Ground-space overlaps and the gap of a qutrit chain with a matrix-product ground state

On an infinite chain with the states |0⟩, |1⟩, |2⟩, Ω has amplitudes ⋯A(s₁)A(s₂)⋯, where
A(0) = [[2,0], [0,0]]
A(1) = [[1,1], [0,1]]
A(2) = [[0,1], [1,1]]
In H = Σhᵢ, each h projects 2 adjacent sites on the kernel of their density matrix in Ω. Bound the bulk gap Δ.

All bounds are rounded outwards (lower ones down, upper ones up). Percentages come from the printed bounds.

The entries of A(s₁)A(s₂) give the 2-site states that occur in Ω:
(1,1): 4|00⟩ + 2|01⟩ + 2|10⟩ + |11⟩ + |12⟩ + |22⟩
(1,2): 2|01⟩ + 2|02⟩ + 2|11⟩ + 2|12⟩ + |21⟩ + |22⟩
(2,1): |12⟩ + 2|20⟩ + |21⟩ + |22⟩
(2,2): |11⟩ + |12⟩ + 2|21⟩ + 2|22⟩
They span 4 of 9 dimensions. Products of length 2 span all 2×2 matrices and 3 sites have exactly 4 zero-energy states. So on any longer stretch those differ only by their end indices, and Ω is the infinite chain's only one.

Lower bounds. Let εₘ be the least nonzero level of m consecutive terms with open ends. Terms more than 1 apart commute, so their products are ≥ 0, and ‖h‖ ≤ 1. Squaring the block and adding its translates, as Knabe did, then gives Δ ≥ (mεₘ − 1)/(m − 1), which no length below makes positive. A semidefinite program also finds a γ for which H² − γH splits into positive m-term pieces and positive distant products, so Δ ≥ γ.
m | largest matrix | εₘ ≥ | unknowns in the program | γ | seconds
2 | 27 | 0.0715 | 15 | 0.07158 | 0.02
3 | 81 | 0.0715 | 276 | 0.07183 | 0.1
4 | 243 | 0.0715 | 3003 | 0.07199 | 11
5 | 729 | 0.0715 | – | not run | 0.6

The transfer map E(X) = ΣA(s)XA(s)ᵀ is [[5,1,1,2], [0,1,1,2], [0,1,1,2], [1,1,1,2]] on X₁₁,X₁₂,X₂₁,X₂₂. From x²(x − 3)(x − 6) = 0 its top eigenvalue is λ = 6, with left eigenvector L = [[2,1], [1,2]] and right R = [[6,1], [1,2]]. The next in modulus is 3, so the correlation length is 1.44.

Inner products of n-site ground states are entries of Eⁿ:
E²: [[27,9,9,18], [2,4,4,8], [2,4,4,8], [7,5,5,10]]
E³: [[153,63,63,126], [18,18,18,36], [18,18,18,36], [45,27,27,54]]
E⁴: [[891,405,405,810], [126,90,90,180], [126,90,90,180], [279,153,153,306]]
E⁵: [[5265,2511,2511,5022], [810,486,486,972], [810,486,486,972], [1701,891,891,1782]]
They fix δ = ‖G_XY G_YZ − G_XYZ‖, where G projects on the zero-energy states of adjacent stretches X, Y, Z. Following Fannes, Nachtergaele and Werner, cover the chain by blocks XY of m terms, s = |X| = |Z| sites apart. Each is at least εₘ(1 − G), and those projectors add up to an operator with gap at least 1 − 2δ. Averaging over the s placements gives Δ ≥ (s/m)εₘ(1 − 2δ):
2+1+2 sites: δ² = 13/17, δ ≤ 0.875, no bound
2+2+2 sites: δ² = 156/931, δ ≤ 0.41, Δ ≥ (2/3)·0.0715·0.18 ≥ 0.00858
3+2+3 sites: δ ≤ 0.411, Δ ≥ (3/4)·0.0715·0.178 ≥ 0.00954
3+3+3 sites: δ ≤ 0.204, Δ ≥ (3/5)·0.0715·0.592 ≥ 0.0253
Nachtergaele's martingale method instead sorts an excitation by the leftmost site Z at which it leaves the ground space. If YZ has n sites and m terms, X is infinite and δ√n < 1, then Δ ≥ εₘ(1 − δ√n)²/m:
∞+2+1 sites: δ ≤ 0.371, δ√3 ≤ 0.643, Δ ≥ 0.0715·0.357²/2 ≥ 0.00455
∞+3+1 sites: δ ≤ 0.178, δ√4 ≤ 0.356, Δ ≥ 0.0715·0.644²/3 ≥ 0.00988
∞+4+1 sites: δ ≤ 0.0875, δ√5 ≤ 0.196, Δ ≥ 0.0715·0.804²/4 ≥ 0.0115
∞+5+1 sites: δ ≤ 0.0435, δ√6 ≤ 0.107, Δ ≥ 0.0715·0.893²/5 ≥ 0.0114

One site has density matrix [[8,5,3], [5,5,4], [3,4,5]]/18. A single mode Σₓe^(ikx)(Oₓ − ⟨O⟩)Ω is orthogonal to Ω, so Δ is at most its energy f/S, where f and S are the Fourier sums over all x of ⟨O₀†HOₓ⟩ and of the connected Cₓ = ⟨O₀†Oₓ⟩:
O | ⟨O⟩ | C₀, C₁, C₂ | f | k | S | Δ ≤
|0⟩⟨0| | 4/9 | 20/81, 8/81, 4/81 | 1768/11745 | 0 | 52/81 | 34/145
|0⟩⟨1| | 5/18 | 65/324, 1/108, 0 | 0.1408 + (28/1215) cos k | π | 59/324 | 0.647
|0⟩⟨2| | 1/6 | 1/4, −7/324, 1/162 | 0.1935 − (44/1215) cos k | 0 | 25/108 | 0.680
|1⟩⟨0| | 5/18 | 119/324, 1/108, 0 | 0.561 − 0.0211 cos k | 0 | 125/324 | 1.40
|1⟩⟨1| | 5/18 | 65/324, 0, 0 | 14/45 − 0.0570 cos k | 0 | 65/324 | 1.27
|1⟩⟨2| | 2/9 | 37/162, 25/648, 25/1296 | 14/45 + 0.00431 cos k | 0 | 31/81 | 0.825
|2⟩⟨0| | 1/6 | 5/12, −7/324, 1/162 | 0.3072 − 0.08821 cos k | 0 | 43/108 | 0.551
|2⟩⟨1| | 2/9 | 37/162, 25/648, 25/1296 | 140/783 + 0.0186 cos k | 0 | 31/81 | 0.516
|2⟩⟨2| | 5/18 | 65/324, 4/81, 2/81 | 140/783 − 0.0120 cos k | 0 | 43/108 | 0.419
Optimizing a plane wave of one tensor that replaces the A's on 1, 2, 3, 4, 5 sites (8, 24, 72, 216, 648 parameters, 2 s) gives Δ ≤ 0.07223, 0.07221, 0.07220, 0.07219, 0.07219 at k = 0.

So 0.07199 ≤ Δ ≤ 0.07219, a width of 0.28% of the upper bound. Overlapping blocks reach 35% of the upper bound, and the martingale method 16%.